Bound states of a network with three attractive vertices and three leads

The wires are AB, AD, BC, BE, CF, EF, EG, FH, FI, IJ, IL, JK, LM of length 1. Half-infinite leads start at A, H and K. A continuous ψ has the energy ∫ψ′² + Σαψ(vertex)², with α = −1 at C and H; α = −1/2 at B; α = 0 at D and F; α = 1 at G; α = 2 at A and M; α = 3 at E, I, J, K and L. Count the levels λ = −κ² below the continuum, and bound them.

Bounds on λ and κ are rounded outwards (lower ones down, upper ones up), and for the supersolution κ coth κℓ is rounded down and κ/sinh κℓ up. Percentages and factors come from the printed bounds, and are rounded up.

For given vertex values, named after the vertices, the least energy is approached with ψ linear on the wires and nearly constant on the leads:

4A² + 5B²/2 + C² + D² + 6E² + 4F² + 2G² + 6I² + 5J² + 4K² + 5L² + 3M² − 2AB − 2AD − 2BC − 2BE − 2CF − 2EF − 2EG − 2FH − 2FI − 2IJ − 2IL − 2JK − 2LM
= (D − A)² + 3(A − B/3)² + 2(G − E/2)² + 4(K − J/4)² + (19/4)(J − 4I/19)² + 3(M − L/3)² + (14/3)(L − 3I/14)² + (1483/266)(I − 266F/1483)² + (13/6)(B − 6C/13 − 6E/13)² + (7/13)(C − 6E/7 − 13F/7)² + (65/14)(E − 2F/5)² + (9051/7415)(F − 7415H/9051)² − (7415/9051)H².

With one negative square, there is exactly one negative level.

Cutting every wire at its midpoint lowers all levels, and forcing ψ = 0 at a vertex's neighbours raises the lowest. Either way, each attractive vertex is left at the centre of a star, whose κ solves one equation.

vertex | cut star | pinned star
B | κ[3 tanh(κ/2)] = 1/2, κ ≤ 0.586 | unbound: Σ1/ℓ = 3 ≥ 1/2
C | κ[2 tanh(κ/2)] = 1, κ ≤ 1.044 | unbound: Σ1/ℓ = 2 ≥ 1
H | κ[1 + tanh(κ/2)] = 1, κ ≤ 0.739 | unbound: Σ1/ℓ = 1 ≥ 1

So λ₁ ≥ −1.09. No pinned star binds, though the network does.

For given vertex values, the least energy plus κ²∫ψ² is a quadratic form. Its matrix Q has the diagonal α + κ×(leads) + Σκ coth κℓ and the off-diagonals −κ/sinh κℓ. At κ = 0.39, (κ coth κℓ, κ/sinh κℓ) is (1.050, 0.976) for ℓ = 1. Rounded down and applied to (10, 35, 71, 10, 14, 45, 7, 100, 8, 2, 1, 2, 1), Q gives

A: 4.490×10 − 0.976×(35 + 10) = 0.98
B: 2.650×35 − 0.976×(10 + 71 + 14) = 0.03
C: 1.100×71 − 0.976×(35 + 45) = 0.02
D: 1.050×10 − 0.976×10 = 0.74
E: 6.150×14 − 0.976×(35 + 45 + 7) = 1.188
F: 4.200×45 − 0.976×(71 + 14 + 100 + 8) = 0.632
G: 2.050×7 − 0.976×14 = 0.686
H: 0.440×100 − 0.976×45 = 0.08
I: 6.150×8 − 0.976×(45 + 2 + 2) = 1.376
J: 5.100×2 − 0.976×(8 + 1) = 1.416
K: 4.440×1 − 0.976×2 = 2.488
L: 5.100×2 − 0.976×(8 + 1) = 1.416
M: 3.050×1 − 0.976×2 = 1.098

Such a positive vector with no negative row (a supersolution) makes Q positive semidefinite, so λ₁ ≥ −0.1521. In general Q has one negative pivot for each level below −κ². Take the pivots from A to M.

At κ = 0.385 they are 4.48, 2.43, 0.707, 0.808, 5.52, 2.40, 1.85, 0.031, 0.595, 3.50, 4.16, 2.72, 2.70, and at 0.384 the negative one is L's −26, so −0.14823 ≤ λ₁ ≤ −0.14745.

Against that upper bound, κ² of the deepest cut star overstates the binding energy by at most a factor of 7.4, and the supersolution, with κ set just above the numerical ground state's, overstates it by at most 3.2%.

With R the inverse of the zero-energy form's matrix, changing one α by −1/Rᵥᵥ makes that form singular, and a level passes through zero.

vertex | α | Rᵥᵥ | the count becomes
A | 2 | 29/65 | 2 for α < −7/29 ≈ −0.241
B | −1/2 | 66/65 | 2 for α < −49/33 ≈ −1.48
C | −1 | 131/65 | 2 for α < −196/131 ≈ −1.50
D | 0 | 94/65 | 2 for α < −65/94 ≈ −0.691
E | 3 | 14/65 | 2 for α < −23/14 ≈ −1.64
F | 0 | 0 | 1 for every α
G | 1 | 36/65 | 2 for α < −29/36 ≈ −0.806
H | −1 | −1.221 | 0 for α ≥ about −0.181
I | 3 | 266/1483 | 2 for α < −685/266 ≈ −2.58
J | 3 | 324/1483 | 2 for α < −511/324 ≈ −1.58
K | 3 | 391/1483 | 2 for α < −310/391 ≈ −0.793
L | 3 | 330/1483 | 2 for α < −493/330 ≈ −1.49
M | 2 | 531/1483 | 2 for α < −421/531 ≈ −0.793